5-state Potts model on the diamond lattice, with J₁, J₂, J₃ and J₄

The infinite diamond lattice has sites (0,0,0), (1,1,1), repeated with periods (2,2,0), (2,0,2) and (0,2,2), with metric R² = x² + y² + z². Each site has one of 5 colours s, and H = Σ J δ(sᵢ, sⱼ), counting each pair once, with couplings labelled by symmetry class.

class | R² | example | pairs per site
1 | 3 | (0,0,0) to (1,1,1) | 2
2 | 8 | (0,0,0) to (2,2,0) | 6
3 | 11 | (0,0,0) to (−3,1,1) | 6
4 | 16 | (0,0,0) to (4,0,0) | 3

Bound the ground-state energy per site, E₀, for (J₁, J₂, J₃, J₄) = (−10, 2, 1, 1), (10, 8, −5, −11), (5, 5, −1, 1), (10, −4, −1, 7), (4, 3, −4, −1) and (5, 1, −3, 1).

With spatial averages P = ⟨δ(sᵢ, sⱼ)⟩, the energy per site is E = 2J₁P₁ + 6J₂P₂ + 6J₃P₃ + 3J₄P₄. An inequality that holds in every state of a small cluster can be averaged over all the cluster's symmetry images. That makes it a linear constraint on these moments in any configuration, periodic or not. Below, a, b, c, … are the values on a cluster's sites, in order, and brackets give the classes of their pairs. Each step adds a constraint that the last optimum violates, and minimizes E again. The steps were picked from a wider search, with the final certificate known.

For (−10, 2, 1, 1), E = −20P₁ + 12P₂ + 6P₃ + 3P₄. Term by term, E ≥ −20 at the moments (P₁, P₂, P₃, P₄) = (1, 0, 0, 0).
On the triangle a (0,0,0), b (2,2,0), c (1,1,1) [ac, bc in class 1; ab in 2], weights 1, 1, −1 give ⟨Σ N²⟩ = 3 − 4P₁ + 2P₂ ≥ 1, or L₁ = 1 − 2P₁ + P₂ ≥ 0. Here N is the total weight of the sites of one colour, and 5 integers with a given sum have the least Σ N² when as equal as possible. It was −1 at the last optimum; now linear programming gives E ≥ −10 at (1/2, 0, 0, 0).
On the tetrahedron a (0,0,0), b (2,2,0), c (1,1,1), d (2,0,2) [ac, bc, cd in 1; ab, ad, bd in 2], weights 1, 1, −1, 1 give ⟨Σ N²⟩ = 4 − 6P₁ + 6P₂ ≥ 1+1, or L₂ = 1 − 3P₁ + 3P₂ ≥ 0. It was −1/2; now E ≥ −28/3 at (2/3, 1/3, 0, 0).
On the tetrahedron a (0,0,0), b (2,2,0), c (3,−1,1), d (1,1,1) [ad, bd in 1; ab, cd in 2; ac, bc in 3], weights 1, 1, 1, −1 give ⟨Σ N²⟩ = 4 − 4P₁ + 4P₃ ≥ 1+1, or L₃ = 1 − 2P₁ + 2P₃ ≥ 0. It was −1/3; now E ≥ −25/3 at (2/3, 1/3, 1/6, 0).
On the centred tetrahedron a (0,0,0), b (2,2,0), c (1,1,1), d (2,0,2), e (0,2,2) [ac, bc, cd, ce in 1; ab, ad, ae, bd, be, de in 2], weights 1, 1, −2, 1, 1 give ⟨Σ N²⟩ = 8 − 16P₁ + 12P₂ ≥ 1+1, or L₄ = 3 − 8P₁ + 6P₂ ≥ 0. It was −1/3; now E ≥ −8 at (1/2, 1/6, 0, 0).
The certificate is E + 8 = 2L₃ + 2L₄ + 2P₃ + 3P₄, in which no term is negative. From above, a search of periodic cells suggests colour 1 at (0,0,0), (1,1,1); colour 2 at (0,4,0), (1,5,1); colour 3 at (2,2,0), (3,3,1); otherwise colour 4, with periods (2,0,2), (2,4,−2), (−2,4,2) (8-site cell). Per cell 8 of 16, 8 of 48, 0 of 48 and 0 of 24 pairs are alike, which matches the optimum, so E₀ = −8.
Relative to the ordering energy (a uniformly random configuration’s energy minus this one’s), 1/5 + 8 = 41/5, the gap went 146%, 24%, 16%, 4.1%, 0, and dropping one constraint reopens it to 12% (L₃) or 4.1% (L₄). For general couplings the multipliers are −J₁ − 4J₂ on L₃, J₂ on L₄, 2J₁ + 8J₂ + 6J₃ on P₃ and 3J₄ on P₄. Varying J₂ alone, the proof holds for 7/4 ≤ J₂ ≤ 5/2. Below 7/4 the structure is beaten by colour 1 where x + y − z ≡ 0, 1 mod 8; otherwise colour 2 (4-site cell), with moments (3/4, 1/2, 1/4, 0).

For (10, 8, −5, −11), E = 20P₁ + 48P₂ − 30P₃ − 33P₄. With L₁ to L₄, E ≥ −63 at (0, 0, 1, 1).
On (0,0,0), (4,0,0), (1,1,1) [ac in 1; bc in 3; ab in 4], weights 1, −1, 1 give ⟨Σ N²⟩ = 3 + 2P₁ − 2P₃ − 2P₄ ≥ 1, or L₅ = 1 + P₁ − P₃ − P₄ ≥ 0. It was −1; now E ≥ −109/3 at (1/3, 0, 1/3, 1).
On a (0,0,0), b (−2,2,0), c (1,1,1), d (−2,0,2), e (0,2,2) [ac, ce in 1; ab, ad, ae, bd, be, de in 2; bc, cd in 3], weights 1, 1, −1, 1, 1 give ⟨Σ N²⟩ = 5 − 4P₁ + 12P₂ − 4P₃ ≥ 1+1+1, or L₆ = 1 − 2P₁ + 6P₂ − 2P₃ ≥ 0. It was −1/3; now E ≥ −71/2 at (1/4, 0, 1/4, 1).
The certificate is E + 71/2 = 25L₅ + (5/2)L₆ + 33P₂ + 8(1 − P₄). Take colour 1 at (0,0,0), (1,1,1); colour 2 at (2,2,0), (1,3,3); colour 3 at (2,0,2), (3,1,3); otherwise colour 4, with periods (4,0,0), (0,4,0), (0,0,4) (8-site cell). Per cell 4 of 16, 0 of 48, 12 of 48 and 24 of 24 pairs are alike, which matches the optimum, so E₀ = −71/2.
Relative to the ordering energy, 1 + 71/2 = 73/2, the gap went 75%, 2.3%, 0, and dropping one constraint reopens it to 53% (L₅) or 2.3% (L₆). The simpler choice of colour 1 everywhere has moments (1, 1, 1, 1), so the certificate's nonzero terms are L₆ = 3 and P₂ = 1, and it lies (5/2)·3 + 33·1 = 81/2 above the lower bound.

For (5, 5, −1, 1), E = 10P₁ + 30P₂ − 6P₃ + 3P₄. With L₁ to L₆, E ≥ −3 at (0, 0, 1/2, 0).
On the tetrahedron a (3,1,−1), b (2,−2,0), c (0,0,0), d (2,0,2) [bc, bd, cd in 2; ab, ac, ad in 3], weights −1, 1, 1, 1 give ⟨Σ N²⟩ = 4 + 6P₂ − 6P₃ ≥ 1+1, or L₇ = 1 + 3P₂ − 3P₃ ≥ 0. It was −1/2; now E ≥ −2 at (0, 0, 1/3, 0).
On the regular octahedron a (2,0,−2), b (2,−2,0), c (0,0,0), d (4,0,0), e (2,2,0), f (2,0,2) [ab, ac, ad, ae, bc, bd, bf, ce, cf, de, df, ef in 2; af, be, cd in 4], unit weights give ⟨Σ N²⟩ = 6 + 24P₂ + 6P₄ ≥ 4+1+1+1+1, or L₈ = −1 + 12P₂ + 3P₄ ≥ 0. It was −1; now E ≥ −1 at (0, 0, 1/3, 1/3).
The certificate is E + 1 = 2L₇ + L₈ + 10P₁ + 12P₂. Take colour 1 where 2x + z ≡ 0 mod 5; colour 2 for 2; colour 3 for 3; colour 4 for 1; otherwise colour 5 (10-site cell). Per cell 0 of 20, 0 of 60, 20 of 60 and 10 of 30 pairs are alike, which matches the optimum, so E₀ = −1.
Relative to the ordering energy, 37/5 + 1 = 42/5, the gap went 24%, 12%, 0, and dropping one constraint reopens it to 12% (L₇) or 12% (L₈). For general couplings the multipliers are −2J₃ on L₇, J₄ on L₈, 2J₁ on P₁ and 6J₂ + 6J₃ − 12J₄ on P₂. Varying J₂ alone, the proof holds for J₂ ≥ 3.

For (10, −4, −1, 7), E = 20P₁ − 24P₂ − 6P₃ + 21P₄. With L₁ to L₈, E ≥ −30 at (0, 1, 1, 0).
On (0,0,0), (4,0,0), (2,2,0) [ac, bc in 2; ab in 4], weights 1, 1, −1 give ⟨Σ N²⟩ = 3 − 4P₂ + 2P₄ ≥ 1, or L₉ = 1 − 2P₂ + P₄ ≥ 0. It was −1; now E ≥ −17 at (0, 1/2, 5/6, 0).
On (0,0,0), (−2,2,0), (1,1,1) [ac in 1; ab in 2; bc in 3], weights 1, −1, 1 give ⟨Σ N²⟩ = 3 + 2P₁ − 2P₂ − 2P₃ ≥ 1, or L₁₀ = 1 + P₁ − P₂ − P₃ ≥ 0. It was −1/3; now E ≥ −15 at (0, 1/2, 1/2, 0).
On a (3,1,−1), b (0,0,0), c (4,0,0), d (2,2,0), e (1,1,1), with [ab] for δ(a, b), add these lines, whose means follow the arrows:
  [ac] + [ad] + [be] + [de] → 4P₁
  −([ae] + [bd] + [cd]) → −3P₂
  −([ab] + [ce]) → −2P₃
  [bc] → P₄
Over 5⁵ states the least sum is −2, so L₁₁ = 2 + 4P₁ − 3P₂ − 2P₃ + P₄ ≥ 0. It was −1/2; now E ≥ −27/2 at (0, 1/2, 1/4, 0).
The certificate is E + 27/2 = (15/2)L₉ + 3L₁₁ + 8P₁ + (21/2)P₄. Take colour 1 where x + y − z ≡ 0, 5 mod 6; colour 2 for 3, 4; otherwise colour 3 (6-site cell). Per cell 0 of 12, 18 of 36, 9 of 36 and 0 of 18 pairs are alike, which matches the optimum, so E₀ = −27/2.
Relative to the ordering energy, 11/5 + 27/2 = 157/10, the gap went 105%, 22%, 9.6%, 0, and dropping one constraint reopens it to 35% (L₉) or 9.6% (L₁₁). As P₃ = 1/4 + (3/4)L₉ − (1/2)L₁₁ + 2P₁ − (1/4)P₄, any configuration within ε of E₀ has 1/4 − (1/6)ε ≤ P₃ ≤ 1/4 + (1/4)ε.

For (4, 3, −4, −1), E = 8P₁ + 18P₂ − 24P₃ − 3P₄. With L₁ to L₁₁, E ≥ −11 at (0, 1/3, 2/3, 1/3).
On a (1,−1,−1), b (0,0,0), c (4,0,0), d (1,1,1) [ab, bd in 1; ad in 2; ac, cd in 3; bc in 4], weights 1, 1, −1, 1 give ⟨Σ N²⟩ = 4 + 4P₁ + 2P₂ − 4P₃ − 2P₄ ≥ 1+1, or L₁₂ = 1 + 2P₁ + P₂ − 2P₃ − P₄ ≥ 0. It was −1/3; now E ≥ −179/18 at (1/9, 7/18, 13/18, 1/6).
On (0,0,0), (2,2,0), (3,−1,1) [ab in 2; ac, bc in 3], weights 1, 1, −1 give ⟨Σ N²⟩ = 3 + 2P₂ − 4P₃ ≥ 1, or L₁₃ = 1 + P₂ − 2P₃ ≥ 0. It was −1/18; now E ≥ −89/9 at (1/18, 1/3, 2/3, 1/9).
On the sites of L₃, weights 1, 1, −1, 1 give ⟨Σ N²⟩ = 4 + 4P₁ − 4P₃ ≥ 1+1, or L₁₄ = 1 + 2P₁ − 2P₃ ≥ 0. It was −2/9; now E ≥ −29/3 at (1/6, 1/3, 2/3, 1/3).
On a (0,0,0), b (4,0,0), c (2,2,0), d (3,−1,1), e (1,1,1) [ae, bd, ce in 1; ac, bc, de in 2; ad, be, cd in 3; ab in 4], weights 1, −1, 1, −1, 1 give ⟨Σ N²⟩ = 5 + 6P₁ − 2P₂ − 6P₃ − 2P₄ ≥ 1, or L₁₅ = 2 + 3P₁ − P₂ − 3P₃ − P₄ ≥ 0. It was −1/6; now E ≥ −115/12 at (1/12, 1/4, 7/12, 1/4).
On a (0,0,0), b (4,0,0), c (2,2,0), d (3,−1,1), e (1,1,1), f (3,3,1) [ae, bd, ce, cf in 1; ac, bc, de, ef in 2; ad, be, bf, cd in 3; ab, df in 4; af in a further class 5, with R² = 19], weights 1, −1, 1, −1, 1, 1 give ⟨Σ N²⟩ = 6 + 8P₁ − 8P₃ − 4P₄ + 2P₅ ≥ 1+1, or 2 + 4P₁ − 4P₃ − 2P₄ + P₅ ≥ 0. On a (1,−1,−1), b (−1,1,−1), c (0,0,0), d (2,2,0), e (−1,−1,1), f (2,0,2), g (0,2,2) [ac, bc, ce in 1; ab, ae, be, cd, cf, cg, df, dg, fg in 2; ad, af, bd, bg, ef, eg in 3; ag, bf, de in 5], weights 1, 1, 1, −1, 1, −1, −1 give ⟨Σ N²⟩ = 7 + 6P₁ + 6P₂ − 12P₃ − 6P₅ ≥ 1, or 1 + P₁ + P₂ − 2P₃ − P₅ ≥ 0. Adding these two cancels P₅ and leaves L₁₆ = 3 + 5P₁ + P₂ − 6P₃ − 2P₄ ≥ 0. It was −1/3; now E ≥ −28/3 at (0, 1/9, 4/9, 2/9).
The certificate is E + 28/3 = (16/3)L₇ + L₁₂ + L₁₆ + P₁. Take colour 1 at (0,0,0), (1,5,1); colour 2 at (0,4,0), (1,1,1); colour 3 at (3,3,1), (0,2,2); otherwise colour 4, with periods (2,0,2), (2,4,−2), (−2,4,2) (8-site cell). Per cell 0 of 16, 8 of 48, 24 of 48 and 0 of 24 pairs are alike, and the moments are (0, 1/6, 1/2, 0), so −28/3 ≤ E₀ ≤ −9. The gap, 1/6 + 1/6 = 1/3, comes from L₁₂ = 1/6 and L₁₆ = 1/6. The search did not close it.
Relative to the ordering energy, −1/5 + 9 = 44/5, the gap went 23%, 11%, 10%, 7.6%, 6.6%, 3.8%, and dropping one constraint widens it to 29% (L₇), 5.7% (L₁₂) or 6.6% (L₁₆). The simpler choice of colour 1 where x + y − z ≡ 0, 5 mod 8; otherwise colour 2 (4-site cell) has moments (1/4, 1/2, 3/4, 0), so the certificate's nonzero terms are L₇ = 1/4, L₁₂ = 1/2, L₁₆ = 1/4 and P₁ = 1/4, and it lies (16/3)·(1/4) + 1/2 + 1/4 + 1/4 = 7/3 above the lower bound.

For (5, 1, −3, 1), E = 10P₁ + 6P₂ − 18P₃ + 3P₄. With L₁ to L₁₆, E ≥ −25/3 at (1/6, 1/3, 2/3, 0).
On a (1,−1,−1), b (0,0,0), c (−3,1,1), d (0,2,2) [ab in 1; bd in 2; bc, cd in 3; ad in 5; ac in a further class 6, with R² = 24], weights 1, 1, −1, 1 give ⟨Σ N²⟩ = 4 + 2P₁ + 2P₂ − 4P₃ + 2P₅ − 2P₆ ≥ 1+1, or 1 + P₁ + P₂ − 2P₃ + P₅ − P₆ ≥ 0. On a (1,−1,−1), b (−1,1,−1), c (0,0,0), d (2,2,0), e (−1,−1,1), f (2,0,2), g (0,2,2) [ac, bc, ce in 1; ab, ae, be, cd, cf, cg, df, dg, fg in 2; ad, af, bd, bg, ef, eg in 3; ag, bf, de in 5], weights 1, 1, 1, −1, 1, −1, −1 give ⟨Σ N²⟩ = 7 + 6P₁ + 6P₂ − 12P₃ − 6P₅ ≥ 1, or 1 + P₁ + P₂ − 2P₃ − P₅ ≥ 0. On a (2,0,−2), b (1,−1,−1), c (4,0,0), d (2,2,0), e (3,−1,1), f (1,1,1), g (0,−2,2) [ab, ce, df in 1; ac, ad, be, bf, cd, ef in 2; ae, af, bc, bd, bg, cf, de, eg, fg in 3; ag, cg, dg in 6], weights 1, −1, 1, 1, −1, −1, 1 give ⟨Σ N²⟩ = 7 − 6P₁ + 12P₂ − 18P₃ + 6P₆ ≥ 1, or 1 − P₁ + 2P₂ − 3P₃ + P₆ ≥ 0. Adding these three cancels P₅ and P₆ and leaves L₁₇ = 3 + P₁ + 4P₂ − 7P₃ ≥ 0. It was −1/6; now E ≥ −49/6 at (1/12, 1/4, 7/12, 0).
The certificate is E + 49/6 = (2/3)L₇ + (9/2)L₁₄ + L₁₇ + 3P₄. Take colour 1 where x + y − z ≡ 0, 5 mod 8; otherwise colour 2 (4-site cell). Per cell 2 of 8, 12 of 24, 18 of 24 and 0 of 12 pairs are alike, and the moments are (1/4, 1/2, 3/4, 0), so −49/6 ≤ E₀ ≤ −8. The gap, (2/3)·(1/4) = 1/6, comes from L₇ = 1/4. The search did not close it.
Relative to the ordering energy, 1/5 + 8 = 41/5, the gap went 4.1%, 2.0%, and dropping one constraint widens it to 3.0% (L₇), 5.7% (L₁₄) or 4.1% (L₁₇). The simpler choice of colour 1 everywhere has moments (1, 1, 1, 1), so the certificate's nonzero terms are L₇ = 1, L₁₄ = 1, L₁₇ = 1 and P₄ = 1, and it lies (2/3)·1 + (9/2)·1 + 1 + 3·1 = 55/6 above the lower bound.

The searches whose results were kept took 0.6 s.